Rydberg blockade on a king's graph with vacancies (12 atoms), at detuning Δ = 1

12 atoms sit on a square grid of spacing 1 (dots are empty):
  1  2  3  4
  .  5  6  7
  .  .  8  9
  . 10 11 12
A radius of 1.6 blockades 26 pairs. No such pair may be doubly excited. In units of half the Rabi frequency, H = −Σ σˣᵢ − Δk on the allowed configurations, where k counts excited atoms and Δ = 1. Bound the lowest energy E₀.

Bounds, including those on Hψ/ψ, ⟨k⟩ and the cliques' levels, are rounded outwards (lower ones down, upper ones up). Widths come from the printed bounds.

Keeping the blockade only inside the cliques {1,2,5}, {3,4,6,7}, {8,9,11,12}, {10} enlarges the space, which can only lower the energy. Each clique is then a superatom whose drive grows as √size, with lowest level −(1 + √(1 + 4×4))/2 > −2.562, −(1 + √(1 + 4×3))/2 > −2.303 and −(1 + √(1 + 4×1))/2 > −1.619, so E₀ ≥ −2×2.562 − 2.303 − 1.619 = −9.046.

Off-diagonal elements are ≤ 0, so E₀ ≥ min Hψ/ψ for any ψ > 0 (Barta). The N(k) configurations with k excitations leave at most F(k) atoms free to be excited. Take ψ = 0.75ᵏ. Then Hψ/ψ (last column) is lowest for an excited set that leaves the most free:
k | N | such a set | its free atoms | F | −k/0.75 − k − 0.75F ≥
0 | 1 | {} | {1…12} | 12 | −9
1 | 12 | {1} | {3,4,6…12} | 9 | −9.09
2 | 40 | {10,12} | {1…7} | 7 | −9.92
3 | 43 | {1,10,12} | {3,4,6,7} | 4 | −10
4 | 12 | {1,3,9,10} | {} | 0 | −9.34
So this ψ gives E₀ ≥ −10.00. From above, ψ = 0.85ᵏ weights the rows by N×0.7225ᵏ ≈ 1, 8.67, 20.9, 16.2, 3.27. The unrounded weights give ⟨k⟩ ≥ 2.241, so E₀ ≤ −(1 + 2/0.85)⟨k⟩ ≤ −7.51.

Now let ψ be any function of k. Barta gives E₀ ≥ −9.74 if every ratio r(k) = ψ(k+1)/ψ(k) has F(k)r(k) ≤ 9.74 − k − k/r(k−1). Rounding each down:
  r(0) = 9.74/12 → 0.811
  r(1) = (9.74 − 1 − 1/0.811)/9 → 0.834
  r(2) = (9.74 − 2 − 2/0.834)/7 → 0.763
  r(3) = (9.74 − 3 − 3/0.763)/4 → 0.702
and finally 9.74 − 4 − 4/0.702 ≈ 0.042 ≥ 0. This is a tridiagonal eigenproblem with squared off-diagonals (k+1)F(k) = 12, 18, 21, 16. Rayleigh's upper bound replaces F(k) by its mean (k+1)N(k+1)/N(k), giving 12, 2²×40/12 ≈ 13.3, 3²×43/40 ≈ 9.68, 4²×12/43 ≈ 4.47.

Or each excited atom brings its own factor:
atoms | neighbours | factor | true occupation ≈
1 | 1: {2,5} | 0.85 | 0.36
10 | 10: {8,11} | 1.3 | 0.66
4 | 4: {3,6,7} | 0.71 | 0.33
12 | 12: {8,9,11} | 0.93 | 0.46
2 | 2: {1,3,5,6} | 0.7 | 0.14
11 | 11: {8,9,10,12} | 0.35 | 0.02
3 | 3: {2,4,5,6,7} | 0.61 | 0.09
5 | 5: {1,2,3,6,8} | 0.7 | 0.13
7 | 7: {3,4,6,8,9} | 0.7 | 0.14
9 | 9: {6,7,8,11,12} | 0.91 | 0.15
6 | 6: {2,3,4,5,7,8,9} | 0.59 | 0.05
8 | 8: {5,6,7,9,10,11,12} | 0.35 | 0.01
Of the 108 configurations, none is worse than the first of these three:
  {1,6,11} excited, none free: −3 − 1/0.85 − 1/0.59 − 1/0.35 ≥ −8.729
  {11} excited, {1…7} free: −1 − 1/0.35 − 0.85 − 3×0.7 − 0.61 − 0.71 − 0.59 ≥ −8.718
  {1,6,10,12} excited, none free: −4 − 1/0.85 − 1/0.59 − 1/1.3 − 1/0.93 ≥ −8.716
So E₀ ≥ −8.729, against −10.00 with one factor.

Barta's and Rayleigh's bounds, each optimized separately, with parameters counted after symmetry and widths relative to the 4.0444 that driving provably gains below −4:
  ψ(k), from the two tridiagonal eigenvalues (4 parameters): [−9.7313, −7.5769], 53%
  a factor per excited atom (12 parameters): [−8.7014, −8.0077], 17%
  × a function of k (15 parameters): [−8.5603, −8.0126], 14%
  × a factor per free atom (23 parameters): [−8.1849, −8.0419], 3.5%
  × pair factors at distance 2 in the blockade graph (43 parameters): [−8.1471, −8.0426], 2.6%
  eigenvector (all 108 configurations): [−8.0445, −8.0444]

Elsewhere ψ(k) gives [−2.60, −2.39] at Δ = −4, [−7.30, −5.69] at Δ = 0, [−12.60, −10.23] at Δ = 2 and [−80.79, −80.22] at Δ = 20. For large Δ the ends approach −4Δ − 16/Δ and −4Δ − 4.47/Δ.